From DQG towards DQG+T1+T2, one inequality at a time: the nitrosonium ion (NO⁺), (10e, 8o)

The bond length is set to 1.06 Å. H is the Coulomb Hamiltonian of 10 electrons in the 8 natural orbitals of a ¹A₁ CASSCF/cc-pVDZ solution, with 2 inner orbitals (2 a₁) kept full. This finite model is defined by its integrals in double precision, and its lower bounds say nothing about the continuum.

Orbitals (C2v labels; main atomic weights):
1 (a₁): mainly s (σ); O 2s 75%, N 2s 19%
2 (a₁): mixed σ; N 2s 63%, O 2p 16%
3 (a₁): σ; O 2p 51%, N 2p 44%
4 (b₁), 5 (b₂): π; O 2p 62%, N 2p 36%
6 (b₁), 7 (b₂): π*; N 2p 61%, O 2p 35%
8 (a₁): σ*; N 2p 34%, O 2p 24%, N 2s 17%

The determinant Φ with occupations |22222000⟩ lies at −128.9238 hartree. E is H's lowest singlet eigenvalue, in millihartree (mEh) from there, and −E will be called the correlation energy. Starting from the DQG lower bound, how much does each short violated inequality of type T1 or T2 buy?

Energy bounds are rounded outwards (lower ones down, upper ones up). The gaps and percentages that follow come from the printed numbers.

⟨H⟩ is linear in the one- and two-electron density matrices (the moments), so its minimum under conditions that every state obeys is a lower bound, here certified in interval arithmetic. The minimizing moments are called the optimum. With annihilators a, occupations n = a†a and their total N, ⟨B†B⟩ ≥ 0 for any linear combination B of monomials aa (D), a†a† (Q) or a†a (G). For aaa (T1) or a†aa (T2), the three-electron terms cancel in ⟨B†B + BB†⟩ ≥ 0. The moments are spin-invariant, and obey the sum rules ⟨X(N − 10)⟩ = ⟨XS_z⟩ = 0 for X = 1 or a†a.

Full CI (328 ¹A₁ functions) gives a state Ψ with the leading weights |22222000⟩ 0.924, |22211110⟩ 0.020, |22202200⟩ 0.014, |22220020⟩ 0.014, |22112101⟩ 0.0064, |22121011⟩ 0.0064 and occupations 1.997, 1.988, 1.980, 1.939, 1.939, 0.068, 0.068, 0.022. Ψ proves E ≤ −179.402 and is numerically exact, so a lower bound's gap to that is its own slack. DQG gives E ≥ −191.15, a gap of 6.5% of the correlation energy, and DQG+T1+T2 gives E ≥ −180.584 (0.66%, in 1.3 s). Each step below finds a few monomials that expose a violation in the last optimum, imposes the condition on all their combinations (a small block of its matrix), and minimizes again. Progress is given as a share of the way from DQG to DQG+T1+T2. Moments are uncertified, and those of the DQG optimum include the occupations 1.994, 1.983, 1.977, 1.932, 1.932, 0.079, 0.079, 0.024.

Step 1. The optimum violates T2 on orbitals 2 [mixed σ], 4 [π] and 7 [π*]. Take B₁ = a†₄↑a₇↑a₂↑ and B₂ = a†₄↓a₇↓a₂↑ (braces are anticommutators).
rounded mean of | Ψ | DQG
{B₁†, B₁} = n₂↑(1−n₄↑)n₇↑ + (1−n₂↑)n₄↑(1−n₇↑) = n₄↑ − n₂↑n₄↑ + n₂↑n₇↑ − n₄↑n₇↑ | 0.0084 | 0.0043
{B₂†, B₂} = n₂↑(1−n₄↓)n₇↓ + (1−n₂↑)n₄↓(1−n₇↓) | 0.0083 | 0.0042
{B₁†, B₂} = −[n₂↑ + (1−n₂↑)]a†₄↓a†₇↑a₇↓a₄↑ = −a†₄↓a†₇↑a₇↓a₄↑ | −0.0029 | −0.0055
In the last column the cross term's size exceeds the Cauchy–Schwarz limit √(0.0043×0.0042) = 0.0042. For B = B₁ + B₂, ⟨B†B + BB†⟩ = 0.0043 + 0.0042 − 2×0.0055 = −0.0025, against 0.0109 in Ψ. Then E ≥ −191.13, up by 0.02, and 0.2% of the way.

Step 2. The optimum violates T2 on orbitals 2 [mixed σ], 4, 5 [π] and 6, 7 [π*]. Take B₁ = a†₇↓a₄↑a₂↓, B₂ = a†₂↑a₆↑a₅↑ and B₃ = a†₅↓a₆↑a₂↓, with {B₁†, B₂} = 0.
rounded mean of | Ψ | after step 1
{B₁†, B₁} = n₂↓n₄↑(1−n₇↓) + (1−n₂↓)(1−n₄↑)n₇↓ = n₇↓ + n₂↓n₄↑ − n₂↓n₇↓ − n₄↑n₇↓ | 0.9412 | 0.9381
{B₂†, B₂} = (1−n₂↑)n₅↑n₆↑ + n₂↑(1−n₅↑)(1−n₆↑) | 0.0279 | 0.0326
{B₃†, B₃} = n₂↓(1−n₅↓)n₆↑ + (1−n₂↓)n₅↓(1−n₆↑) | 0.0113 | 0.0094
{B₁†, B₃} = −[n₂↓ + (1−n₂↓)]a†₄↑a†₅↓a₇↓a₆↑ = −a†₄↑a†₅↓a₇↓a₆↑ | −0.0814 | −0.0944
{B₂†, B₃} = [n₆↑ + (1−n₆↑)]a†₅↑a†₅↓a₂↓a₂↑ = a†₅↑a†₅↓a₂↓a₂↑ | 0.0071 | 0.0076
For B = B₁ − 2B₂ + 8B₃, the last column gives ⟨B†B + BB†⟩ = 0.9381 + 4×0.0326 + 64×0.0094 − 16×0.0944 − 32×0.0076 = −0.0835, against 0.2464 in Ψ. Then E ≥ −191.10, up by 0.03, and 0.5% of the way.

Step 3. The optimum violates T1 on orbitals 2 [mixed σ], 5 [π] and 7 [π*]. Take B₁ = a₅↑a₂↓a₂↑ and B₂ = a₇↓a₇↑a₅↑.
rounded mean of | Ψ | after step 2
{B₁†, B₁} = n₂↑n₂↓n₅↑ + (1−n₂↑)(1−n₂↓)(1−n₅↑) = 1 − n₂↑ − n₂↓ − n₅↑ + n₂↑n₂↓ + n₂↑n₅↑ + n₂↓n₅↑ | 0.9634 | 0.9628
{B₂†, B₂} = n₅↑n₇↑n₇↓ + (1−n₅↑)(1−n₇↑)(1−n₇↓) | 0.0040 | 0.0022
{B₁†, B₂} = [n₅↑ + (1−n₅↑)]a†₂↑a†₂↓a₇↓a₇↑ = a†₂↑a†₂↓a₇↓a₇↑ | −0.0508 | −0.0589
In the last column the cross term's size exceeds the Cauchy–Schwarz limit √(0.9628×0.0022) = 0.0460. For B = B₁ + 12B₂, ⟨B†B + BB†⟩ = 0.9628 + 144×0.0022 − 24×0.0589 = −0.1340, against 0.3202 in Ψ. Then E ≥ −191.08, up by 0.02, and 0.7% of the way.

Step 4. The optimum violates T2 on orbitals 2 [mixed σ], 4, 5 [π] and 6, 7 [π*]. Take B₁ = a†₆↓a₅↑a₂↓, B₂ = a†₂↑a₇↑a₄↑ and B₃ = a†₄↓a₇↑a₂↓, with {B₁†, B₂} = 0.
rounded mean of | Ψ | after step 3
{B₁†, B₁} = n₂↓n₅↑(1−n₆↓) + (1−n₂↓)(1−n₅↑)n₆↓ = n₆↓ + n₂↓n₅↑ − n₂↓n₆↓ − n₅↑n₆↓ | 0.9412 | 0.9385
{B₂†, B₂} = (1−n₂↑)n₄↑n₇↑ + n₂↑(1−n₄↑)(1−n₇↑) | 0.0279 | 0.0332
{B₃†, B₃} = n₂↓(1−n₄↓)n₇↑ + (1−n₂↓)n₄↓(1−n₇↑) | 0.0113 | 0.0096
{B₁†, B₃} = −[n₂↓ + (1−n₂↓)]a†₄↓a†₅↑a₇↑a₆↓ = −a†₄↓a†₅↑a₇↑a₆↓ | −0.0814 | −0.0946
{B₂†, B₃} = [n₇↑ + (1−n₇↑)]a†₄↑a†₄↓a₂↓a₂↑ = a†₄↑a†₄↓a₂↓a₂↑ | 0.0071 | 0.0078
For B = B₁ − 2B₂ + 8B₃, the last column gives ⟨B†B + BB†⟩ = 0.9385 + 4×0.0332 + 64×0.0096 − 16×0.0946 − 32×0.0078 = −0.0775, against 0.2464 in Ψ. Then E ≥ −191.05, up by 0.03, and 0.9% of the way.

Step 5. The optimum violates T1 on orbitals 2 [mixed σ], 4 [π] and 6 [π*]. Take B₁ = a₄↑a₂↓a₂↑ and B₂ = a₆↓a₆↑a₄↑.
rounded mean of | Ψ | after step 4
{B₁†, B₁} = n₂↑n₂↓n₄↑ + (1−n₂↑)(1−n₂↓)(1−n₄↑) = 1 − n₂↑ − n₂↓ − n₄↑ + n₂↑n₂↓ + n₂↑n₄↑ + n₂↓n₄↑ | 0.9634 | 0.9620
{B₂†, B₂} = n₄↑n₆↑n₆↓ + (1−n₄↑)(1−n₆↑)(1−n₆↓) | 0.0040 | 0.0024
{B₁†, B₂} = [n₄↑ + (1−n₄↑)]a†₂↑a†₂↓a₆↓a₆↑ = a†₂↑a†₂↓a₆↓a₆↑ | −0.0508 | −0.0604
In the last column the cross term's size exceeds the Cauchy–Schwarz limit √(0.9620×0.0024) = 0.0480. For B = B₁ + 12B₂, ⟨B†B + BB†⟩ = 0.9620 + 144×0.0024 − 24×0.0604 = −0.1420, against 0.3202 in Ψ. Then E ≥ −191.02, up by 0.03, and 1.2% of the way.

Step 6. The optimum violates T2 on orbitals 4, 5 [π] and 6 [π*]. Take B₁ = a†₅↓a₆↓a₄↑ and B₂ = a†₅↑a₆↑a₄↑.
rounded mean of | Ψ | after step 5
{B₁†, B₁} = n₄↑(1−n₅↓)n₆↓ + (1−n₄↑)n₅↓(1−n₆↓) = n₅↓ − n₄↑n₅↓ + n₄↑n₆↓ − n₅↓n₆↓ | 0.0096 | 0.0057
{B₂†, B₂} = n₄↑(1−n₅↑)n₆↑ + (1−n₄↑)n₅↑(1−n₆↑) | 0.0025 | 0.0025
{B₁†, B₂} = −[n₄↑ + (1−n₄↑)]a†₅↑a†₆↓a₆↑a₅↓ = −a†₅↑a†₆↓a₆↑a₅↓ | −0.0029 | −0.0055
In the last column the cross term's size exceeds the Cauchy–Schwarz limit √(0.0057×0.0025) = 0.0038. For B = B₁ + B₂, ⟨B†B + BB†⟩ = 0.0057 + 0.0025 − 2×0.0055 = −0.0028, against 0.0063 in Ψ. Then E ≥ −190.99, up by 0.03, and 1.5% of the way.

Step 7. The optimum violates T2 on orbitals 2 [mixed σ], 5 [π] and 6 [π*]. Take B₁ = a†₂↓a₆↓a₅↑, B₂ = a†₅↑a₆↑a₂↑ and B₃ = a†₅↓a₆↓a₂↑, with {B₁†, B₂} = 0.
rounded mean of | Ψ | after step 6
{B₁†, B₁} = (1−n₂↓)n₅↑n₆↓ + n₂↓(1−n₅↑)(1−n₆↓) = n₂↓ − n₂↓n₅↑ − n₂↓n₆↓ + n₅↑n₆↓ | 0.0249 | 0.0267
{B₂†, B₂} = n₂↑(1−n₅↑)n₆↑ + (1−n₂↑)n₅↑(1−n₆↑) | 0.0084 | 0.0056
{B₃†, B₃} = n₂↑(1−n₅↓)n₆↓ + (1−n₂↑)n₅↓(1−n₆↓) | 0.0083 | 0.0055
{B₁†, B₃} = −[n₆↓ + (1−n₆↓)]a†₅↑a†₅↓a₂↓a₂↑ = −a†₅↑a†₅↓a₂↓a₂↑ | −0.0071 | −0.0075
{B₂†, B₃} = −[n₂↑ + (1−n₂↑)]a†₅↓a†₆↑a₆↓a₅↑ = −a†₅↓a†₆↑a₆↓a₅↑ | −0.0029 | −0.0057
For B = B₁ + 2B₂ + 3B₃, the last column gives ⟨B†B + BB†⟩ = 0.0267 + 4×0.0056 + 9×0.0055 − 6×0.0075 − 12×0.0057 = −0.0148, against 0.0558 in Ψ. Then E ≥ −190.97, up by 0.02, and 1.7% of the way.

Step 8. The optimum violates T2 on orbitals 2 [mixed σ], 3 [σ] and 8 [σ*]. Take B₁ = a†₂↓a₈↑a₃↑ and B₂ = a†₂↓a₈↑a₂↑.
rounded mean of | Ψ | after step 7
{B₁†, B₁} = (1−n₂↓)n₃↑n₈↑ + n₂↓(1−n₃↑)(1−n₈↑) = n₂↓ − n₂↓n₃↑ − n₂↓n₈↑ + n₃↑n₈↑ | 0.0007 | 0.0004
{B₂†, B₂} = n₂↑(1−n₂↓)n₈↑ + (1−n₂↑)n₂↓(1−n₈↑) | 0.0004 | 0.0004
{B₁†, B₂} = [(1−n₂↓)n₈↑ − n₂↓(1−n₈↑)]a†₃↑a₂↑ = −(n₂↓ − n₈↑)a†₃↑a₂↑ | 0.0000 | −0.0009
In the last column the cross term's size exceeds the Cauchy–Schwarz limit √(0.0004×0.0004) = 0.0004. For B = B₁ + B₂, ⟨B†B + BB†⟩ = 0.0004 + 0.0004 − 2×0.0009 = −0.0010, against 0.0011 in Ψ. Then E ≥ −190.94, up by 0.03, and 2.0% of the way.

Some later steps, taken in the same way:
step | type | the block's lowest eigenvalue | E ≥ | of the way | gap over −E
10 | T1 | −0.00083 | −190.90 | 2.4% | 6.4%
15 | T2 | −0.00032 | −190.73 | 4.0% | 6.3%
20 | T2 | −0.00019 | −190.63 | 4.9% | 6.3%
30 | T2 | −0.00046 | −190.41 | 7.0% | 6.1%
40 | T1 | −0.00026 | −190.29 | 8.1% | 6.1%

At step 10, withdrawing the block of step 1, 2, 3, 4, 5, 6, 7 or 8 would cost under 0.01, 0.05, 0.01, 0.07, under 0.01, under 0.01, 0.03 or 0.03 mEh. After step 40, the whole matrices still have an eigenvalue of −0.0035 in T1 and −0.0057 in T2.